Random springs in a harmonic nbo net: the zero-point energy

Atoms of mass 1 on the infinite nbo net (the face and edge centres of a cubic lattice, with square-planar bonds) have one displacement x each. A site has 4 neighbours. A bond costs ½K(x_i − x_j)², with K = 1, and each site has a tether ½x². Independently, with probability 1/4, each bond has its stiffness multiplied by 3.
Bound the quantum ground-state energy per atom, e, with ħ = 1.

Bounds and ranges, including those in percent, are rounded outwards (lower ends down, upper ends up). Gaps and other percentages come from the printed bounds.

Let ξ = 1 or 3 be the factor on a bond's stiffness, so that ξ_k = ⟨ξᵏ⟩ = 3/2, 3, 15/2, 21. With D the force-constant matrix in mass-weighted coordinates, e = ½ tr √D per atom. This is 1.093206 to 1.093207 if every ξ = 1, and 1.746862 to 1.746864 if every ξ = 3. It is jointly concave in the ξ's and, as a trace norm, jointly convex in their square roots. By Jensen's inequality, the uniform crystal with ξ = 3/2 gives e ≤ 1.2885, and that with ξ = 1.399 ≤ ⟨√ξ⟩² gives e ≥ 1.2515. Raising one ξ lowers D^(−1/2), and with it the slope of e in any other, so e is also concave in the probability. Two pure domains thus give e ≥ 3/4 × 1.093206 + 1/4 × 1.746862 ≥ 1.2566.

At most μ₀ = 1 mode per atom can have ω > 0. The moments μ_k = tr Dᵏ per atom are sums over closed walks on the springs. Staying on one has the weight K(1/m_i + 1/m_j), and stepping to another at the same atom ±K/m (a tether is a spring with one end fixed). Using one bond j times brings a factor ξ_j:
μ₁ = 1 + 4ξ₁ = 7
μ₂ = 1 + 8ξ₁ + 8ξ₂ + 12ξ₁² = 64
μ₃ = 1 + 12ξ₁ + 24ξ₂ + 36ξ₁² + 16ξ₃ + 72ξ₁ξ₂ + 24ξ₁³ = 697
μ₄ = 1 + 16ξ₁ + 48ξ₂ + 72ξ₁² + 64ξ₃ + 288ξ₁ξ₂ + 96ξ₁³ + 32ξ₄ + 192ξ₁ξ₃ + 108ξ₂² + 312ξ₁²ξ₂ + 24ξ₁⁴ = 16925/2

Now 2e sums ω over the modes, and μ_k sums ω²ᵏ. By Hölder's inequality, e ≤ ½√(μ₀μ₁) ≤ 1.3229 and e ≥ ½√(μ₁³/μ₂) ≥ 1.1575. Polynomials that are nonnegative for ω ≥ 0 and have no odd power beyond ω, summed over the modes, do better:
(ω − 2)²(ω − 4)²(ω² + 12ω + 44) = ω⁶ − 48ω⁴ + 1200ω² − 3456ω + 2816 ≥ 0, so 6912e ≤ 2816μ₀ + 1200μ₁ − 48μ₂ + μ₃, or e ≤ 1.2791.
ω(ω − 3)⁴(ω³ + 12ω² + 52.2ω + 86.4) = ω⁸ − 37.8ω⁶ + 567ω⁴ − 5103ω² + 6998.4ω ≥ 0, so 13996.8e ≥ 5103μ₁ − 567μ₂ + 37.8μ₃ − μ₄, or e ≥ 1.2372.

Such polynomials with n double roots need the moments up to μ_2n, and the best roots are Gauss nodes. The moments are exact, from an expansion in the fluctuations of ξ with the listed number of terms.
n | μ_2n/μ_(2n−1) | terms | e ≥ | e ≤ | gap/upper bound | seconds from n − 1 to n
2 | 12.1 | 115 | 1.2502 | 1.2765 | 2.1% | 0.003
3 | 13.7 | 927 | 1.2664 | 1.2727 | 0.50% | 0.008
4 | 14.6 | 7190 | 1.27031 | 1.27207 | 0.14% | 0.03
5 | 15.2 | 54886 | 1.27134 | 1.27194 | 0.047% | 0.3
6 | 15.7 | 415424 | 1.271683 | 1.271894 | 0.017% | 3
7 | 16.1 | 3124008 | 1.271810 | 1.271884 | 0.0058% | 25
In all, 1.271810 ≤ e ≤ 1.271884.

The random mixture lies 1.208% to 1.215% above two pure domains. At other probabilities, with n = 6:
probability | μ₁ | μ₂ | e ≥ | e ≤ | excess over domains
0.1 | 5.8 | 42.28 | 1.165778 | 1.165925 | 0.62% to 0.64%
0.5 | 9 | 105 | 1.439982 | 1.440223 | 1.40% to 1.43%
0.75 | 11 | 152 | 1.598142 | 1.598381 | 0.92% to 0.95%
0.9 | 12.2 | 183.08 | 1.688365 | 1.688596 | 0.40% to 0.43%